Lattice gas on the ruby lattice, with V₁, V₂, V₃ and W

The infinite ruby lattice has sites (−1,−1), (2,−1), (1,1), (3,1), (−1,2), (1,3), repeated with periods (5,0) and (0,5), with metric R² = x² + xy + y². Each site has an occupation n = 0 or 1, and H = Σ V nᵢnⱼ + Σ W nᵢnⱼnₖ, counting each pair once, with couplings labelled by symmetry class. W acts on every image of the equilateral triangle (1,1), (3,1), (1,3) (1/3 per site).

class | R² | example | pairs per site
1 | 3 | (2,−1) to (1,1) | 1
2 | 4 | (1,1) to (3,1) | 1
3 | 7 | (4,−1) to (1,1) | 1

Bound the least energy per site E₀ at each density θ from 0 to 1, for (V₁, V₂, V₃, W) = (8, 5, 5, −2), (5, 1, 2, 1), (20, 15, 3, 4), (8, 5, 3, −2) and (6, 3, 3, 1).

With spatial averages θ = ⟨n⟩, P = ⟨nᵢnⱼ⟩ and T = ⟨nᵢnⱼnₖ⟩, the energy per site is E = V₁P₁ + V₂P₂ + V₃P₃ + (1/3)WT. An inequality that holds in every state of a small cluster can be averaged over all the cluster's symmetry images. That makes it a linear constraint on these moments in any configuration, periodic or not. Below, a, b, c, … are the values on a cluster's sites, in order, and brackets give the classes of their pairs. Coexisting domains of two structures attain the chord between their points (θ, E). Kanamori's method proves a chord to be E₀ by writing E minus the chord as a sum of nonnegative terms.

For (8, 5, 5, −2), E = 8P₁ + 5P₂ + 5P₃ − (2/3)T. A search of periodic cells suggests these structures, with moments (θ, P₁, P₂, P₃, T):
I: the empty lattice; (0, 0, 0, 0, 0); E = 0
II: particles only at (−1,−3), (1,1), (2,4), with periods (5,0), (−5,10) (12-site cell); (1/4, 0, 0, 0, 0); E = 0
III: particles only where x ≡ 2, 4 mod 5 (6-site cell); (1/2, 0, 1/2, 0, 1/2); E = 13/6
IV: vacancies only where y ≡ 4 mod 5 (6-site cell); (2/3, 1/3, 1/2, 1/3, 1/2); E = 13/2
V: vacancies only at (−1,−1), (1,3), (3,6), with periods (5,0), (−5,10) (12-site cell); (3/4, 1/2, 1/2, 1/2, 1/4); E = 53/6
VI: the full lattice; (1, 1, 1, 1, 1); E = 52/3

On the equilateral triangle a (1,1), b (3,1), c (1,3) [all pairs in class 2; abc in T], ⟨ab(1−c) + ac(1−b) + bc(1−a)⟩ = 3P₂ − 3T, so L₁ = P₂ − T ≥ 0.
Chord I–II is exact, as E = (2/3)L₁ + 8P₁ + (13/3)P₂ + 5P₃ ≥ 0.
On the rectangle a (2,−1), b (4,−1), c (1,1), d (3,1) [ac, bd in class 1; ab, cd in 2; ad, bc in 3], the integer N = a+b+c+d has ⟨N⟩ = 4θ and ⟨N²⟩ = 4θ + 4P₁ + 4P₂ + 4P₃, so (N−1)(N−2) ≥ 0 gives L₂ = 1 − 4θ + 2P₁ + 2P₂ + 2P₃ ≥ 0.
Chord II–III is exact, as E − ((26/3)θ − 13/6) = (2/3)L₁ + (13/6)L₂ + (11/3)P₁ + (2/3)P₃ ≥ 0.
On (4,−1), (1,1) [in class 3], L₃ = ⟨(1−a)(1−b)⟩ = 1 − 2θ + P₃ ≥ 0.
On (2,−1), (1,1) [in class 1], L₄ = ⟨(1−a)(1−b)⟩ = 1 − 2θ + P₁ ≥ 0.
On the sites of L₂, N = a+b+c+d has ⟨N⟩ = 4θ and ⟨N²⟩ = 4θ + 4P₁ + 4P₂ + 4P₃, so (N−2)(N−3) ≥ 0 gives L₅ = 3 − 8θ + 2P₁ + 2P₂ + 2P₃ ≥ 0.
Chord III–IV is exact, as E − (26θ − 65/6) = (2/3)L₁ + (2/3)L₃ + (11/3)L₄ + (13/6)L₅ ≥ 0.
On the sites of L₁, L₆ = ⟨(1−a)(1−b)(1−c)⟩ = 1 − 3θ + 3P₂ − T ≥ 0.
Chord IV–V is exact, as E − (28θ − 73/6) = 2L₃ + 5L₄ + (3/2)L₅ + (2/3)L₆ ≥ 0.
On (1,1), (3,1) [in class 2], L₇ = ⟨(1−a)(1−b)⟩ = 1 − 2θ + P₂ ≥ 0.
Chord V–VI is exact, as E − (34θ − 50/3) = 5L₃ + 8L₄ + (2/3)L₆ + 3L₇ ≥ 0.

So at chemical potential μ the ground state has θ = 1/4 for 0 < μ < 26/3, θ = 1/2 for 26/3 < μ < 26, θ = 2/3 for 26 < μ < 28 and θ = 3/4 for 28 < μ < 34. A linear program at fixed θ also bounds E₀, starting from the range that the one-site moment leaves each term alone (Fréchet's inequalities). The table gives its bound at the θ of II, III, IV and V as larger clusters are admitted, and the worst gap there, relative to the 9/4 by which III beats a random arrangement with the same θ, which has E = 53/12.

θ | 1/4 | 1/2 | 2/3 | 3/4 | gap
each term alone (Fréchet) | −1/6 | −1/3 | 50/9 | 17/2 | 111%
plus L on ≤ 3 sites | 0 | 5/6 | 6 | 53/6 | 59%
plus L on ≤ 4 sites | 0 | 13/6 | 13/2 | 53/6 | 0

For (5, 1, 2, 1), E = 5P₁ + P₂ + 2P₃ + (1/3)T. The candidates are:
I: θ = 0, E = 0
II: θ = 1/4, E = 0
VII: particles only where y ≡ 1 mod 5 (6-site cell); (1/3, 0, 1/6, 0, 0); E = 1/6
III: θ = 1/2, E = 2/3
V: θ = 3/4, E = 49/12
VI: θ = 1, E = 25/3

Chord I–II is exact, as E = 5P₁ + P₂ + 2P₃ + (1/3)T ≥ 0.
Chord II–VII is exact, as E − (2θ − 1/2) = (1/2)L₂ + 4P₁ + P₃ + (1/3)T ≥ 0.
On the sites of L₁, ⟨a(1−b)(1−c) + b(1−a)(1−c) + c(1−a)(1−b)⟩ = 3θ − 6P₂ + 3T, so L₈ = θ − 2P₂ + T ≥ 0.
Chord VII–III is exact, as E − (3θ − 5/6) = (5/6)L₂ + (1/3)L₈ + (10/3)P₁ + (1/3)P₃ ≥ 0.
Chord III–V is exact, as E − ((41/3)θ − 37/6) = (1/3)L₃ + (10/3)L₄ + (5/6)L₅ + (1/3)L₈ ≥ 0.
Chord V–VI is exact, as E − (17θ − 26/3) = 2L₃ + 5L₄ + (5/3)L₇ + (1/3)L₈ ≥ 0.
So θ = 1/4 for 0 < μ < 2, θ = 1/3 for 2 < μ < 3, θ = 1/2 for 3 < μ < 41/3 and θ = 3/4 for 41/3 < μ < 17. At θ = 1/2 the linear program's bound, with Fréchet's inequalities always kept, drops from 2/3 to 1/2 without L₈. No other single L matters there.

For (20, 15, 3, 4), E = 20P₁ + 15P₂ + 3P₃ + (4/3)T. The candidates are:
I: θ = 0, E = 0
II: θ = 1/4, E = 0
VIII: particles only at (−1,−3), (1,−2), (1,1), (2,4), with periods (5,0), (−5,10) (12-site cell); (1/3, 0, 0, 1/6, 0); E = 1/2
IX: particles only where y ≡ 1, 4, 7, 8 mod 10 (12-site cell); (1/2, 0, 1/6, 1/3, 0); E = 7/2
X: vacancies only at (−1,−1), (−1,2), (1,3), (3,6), with periods (5,0), (−5,10) (12-site cell); (2/3, 1/3, 1/3, 1/2, 0); E = 79/6
V: θ = 3/4, E = 58/3
VI: θ = 1, E = 118/3

Chord I–II is exact, as E = 20P₁ + 15P₂ + 3P₃ + (4/3)T ≥ 0.
Chord II–VIII is exact, as E − (6θ − 3/2) = (3/2)L₂ + 17P₁ + 12P₂ + (4/3)T ≥ 0.
Chord VIII–IX is exact, as E − (18θ − 11/2) = (3/2)L₂ + 4L₆ + 17P₁ + (16/3)T ≥ 0.
Chord IX–X is exact, as E − (58θ − 51/2) = 17L₄ + (3/2)L₅ + 4L₆ + (16/3)T ≥ 0.
Chord X–V is exact, as E − (74θ − 217/6) = 17L₄ + (3/2)L₅ + (44/3)L₇ + (4/3)L₈ ≥ 0.
Chord V–VI is exact, as E − (80θ − 122/3) = 3L₃ + 20L₄ + (53/3)L₇ + (4/3)L₈ ≥ 0.
So θ = 1/4 for 0 < μ < 6, θ = 1/3 for 6 < μ < 18, θ = 1/2 for 18 < μ < 58, θ = 2/3 for 58 < μ < 74 and θ = 3/4 for 74 < μ < 80. At θ = 1/2 the linear program's bound drops from 7/2 to 3/2 without L₆. No other single L matters there.

For (8, 5, 3, −2), E = 8P₁ + 5P₂ + 3P₃ − (2/3)T. The candidates are:
I: θ = 0, E = 0
II: θ = 1/4, E = 0
VIII: θ = 1/3, E = 1/2
IX: θ = 1/2, E = 11/6
V: θ = 3/4, E = 47/6
VI: θ = 1, E = 46/3

Chord I–II is exact, as E = (2/3)L₁ + 8P₁ + (13/3)P₂ + 3P₃ ≥ 0.
Chord II–VIII is exact, as E − (6θ − 3/2) = (2/3)L₁ + (3/2)L₂ + 5P₁ + (4/3)P₂ ≥ 0.
Chord VIII–IX is exact, as E − (8θ − 13/6) = (3/2)L₂ + (2/3)L₆ + 5P₁ ≥ 0.
Chord IX–V is exact, as E − (24θ − 61/6) = 5L₄ + (3/2)L₅ + (2/3)L₆ ≥ 0.
Chord V–VI is exact, as E − (30θ − 44/3) = 3L₃ + 8L₄ + (2/3)L₆ + 3L₇ ≥ 0.
So θ = 1/4 for 0 < μ < 6, θ = 1/3 for 6 < μ < 8, θ = 1/2 for 8 < μ < 24 and θ = 3/4 for 24 < μ < 30. At θ = 1/2 the linear program's bound drops from 11/6 to 3/2 without L₆. No other single L matters there.

For (6, 3, 3, 1), E = 6P₁ + 3P₂ + 3P₃ + (1/3)T. The candidates are:
I: θ = 0, E = 0
II: θ = 1/4, E = 0
IX: θ = 1/2, E = 3/2
X: θ = 2/3, E = 9/2
V: θ = 3/4, E = 73/12
VI: θ = 1, E = 37/3

Chord I–II is exact, as E = 6P₁ + 3P₂ + 3P₃ + (1/3)T ≥ 0.
Chord II–IX is exact, as E − (6θ − 3/2) = (3/2)L₂ + 3P₁ + (1/3)T ≥ 0.
Chord IX–X is exact, as E − (18θ − 15/2) = 3L₄ + (3/2)L₅ + (1/3)T ≥ 0.
Chord X–V is exact, as E − (19θ − 49/6) = 3L₄ + (3/2)L₅ + (2/3)L₇ + (1/3)L₈ ≥ 0.
Chord V–VI is exact, as E − (25θ − 38/3) = 3L₃ + 6L₄ + (11/3)L₇ + (1/3)L₈ ≥ 0.
So θ = 1/4 for 0 < μ < 6, θ = 1/2 for 6 < μ < 18, θ = 2/3 for 18 < μ < 19 and θ = 3/4 for 19 < μ < 25.

The searches whose results were kept took 0.3 s.